Slowest relaxation of a stirred mixture of 3 species

N particles react by
2A ⇌ 2B, k = 1 forward, 1 back
A + B ⇌ A + C, k = 2 forward, 2 back
A + C ⇌ 2C, k = 2 forward, 2 back
2B ⇌ B + C, k = 2 forward, 2 back
2B ⇌ 2C, k = 1 forward, 1 back
at rates k·nn′/N, or k·n(n − 1)/N for like reactants. Bound the master equation's least nonzero decay rate Δ, over all compositions, as N → ∞.

All bounds are rounded outwards (lower ones down, upper ones up). The percentage width comes from the printed bounds.

Write dp/dt = −Hp/N. Detailed balance holds at A:B:C = 1:1:1, so H is similar to a sum of positive terms hᵢⱼ, one for each pair of particles. Two particles: H = [[2,0,0,−2,0,0], [0,2,−2,0,0,0], [0,−2,4,0,0,−4], [−2,0,0,8,−2,−2], [0,0,0,−4,2,0], [0,0,−2,−2,0,6]] on AA,AB,AC,BB,BC,CC. So a pair term has norm at most 10.606.

Upper bounds. The fractions obey a′ = −2a² − 2ac + 2b² + 2c², b′ = 2a² − 2ab + 2ac − 6b² + 2bc + 2c², c′ = 2ab + 4b² − 2bc − 4c². Near an equilibrium, linear observables are eigenfunctions up to an error of order 1/√N, so each nonzero eigenvalue x of the linearized dynamics is at least Δ. Its matrix is minus the Jacobian. For example, by composition A:B:C,
1:1:1 has [[6,−4,−2], [−4,12,−8], [−2,−8,10]]/3, x(3x² − 28x + 56) = 0, so Δ ≤ (14 − 2√7)/3 ≤ 2.9029.

Lower bounds. H² sums products of pair terms that coincide (≥ 0), share one particle (T) or are disjoint (R ≥ 0). If T + tR ≥ κH for n particles and some fixed t, averaging over the n-subsets of N particles gives T + tR(n − 3)/(N − 3) ≥ κH(N − 2)/(n − 2). For large N the left side is at most H², so Δ ≥ κ/(n − 2). For n = 3, κ is the least generalized eigenvalue away from the zero mode. On the class of connected states on which H acts:
AAA,AAB,AAC,ABB,ABC,ACC,BBB,BBC,BCC,CCC: H = [[6,0,0,−2,0,0,0,0,0,0], [0,6,−4,0,0,0,−6,0,0,0], [0,−4,10,0,0,−4,0,−2,0,0], [−6,0,0,12,−4,−2,0,0,0,0], [0,0,0,−8,8,−4,0,0,−4,0], [0,0,−4,−2,−2,14,0,0,0,−12], [0,−2,0,0,0,0,24,−4,−2,0], [0,0,−2,0,0,0,−12,12,−4,−6], [0,0,0,0,−2,0,−6,−4,10,0], [0,0,0,0,0,−4,0,−2,0,18]], T = [[24,0,0,−16,4,0,0,0,0,0], [0,40,−40,0,0,8,−120,24,8,0], [0,−40,72,0,8,−56,48,−24,0,48], [−48,0,0,96,−44,−8,0,0,8,24], [24,0,16,−88,64,−56,0,16,−32,24], [0,8,−56,−8,−28,168,0,24,8,−264], [0,−40,16,0,0,0,408,−96,−24,24], [0,24,−24,0,8,24,−288,120,−32,−96], [0,8,0,8,−16,8,−72,−32,64,0], [0,0,16,8,4,−88,24,−32,0,240]], κ = −0.4844
That proves nothing.

Lower bounds on Δ as n grows. Knabe's version uses only the n-particle gap ε and the pair term's norm, and the other columns are κ/(n − 2):
n | largest matrix | gap ε of H ≥ | Knabe (ε − 10.606)/(n − 2) | t = 0 | t = 1 | t = 100 | seconds
3 | 10 | 2.528 | none | fails (≈ −0.48) | fails (≈ −0.48) | fails (≈ −0.48) | 0.01
4 | 15 | 5.293 | none | 0.548 | 1.40 | 2.870 | 0.02
5 | 21 | 8.944 | none | 1.02 | 2.20 | 2.887 | 0.03
7 | 36 | 16.75 | 1.2288 | 1.36 | 2.54 | 2.8952 | 0.03
10 | 66 | 25.49 | 1.8605 | 1.54 | 2.67 | 2.8985 | 0.04
15 | 136 | 40.02 | 2.26 | 1.65 | 2.75 | 2.9003 | 0.09
25 | 351 | 69.06 | 2.54 | 1.73 | 2.819 | 2.9014 | 0.7

So 2.9014 ≤ Δ ≤ 2.9029, a width of 0.052% of the upper bound. A worst state (uncertified) at n = 25, t = 100 has mean composition 35:32:33%, against 33:33:33% (100% in all before rounding) for the best equilibrium above.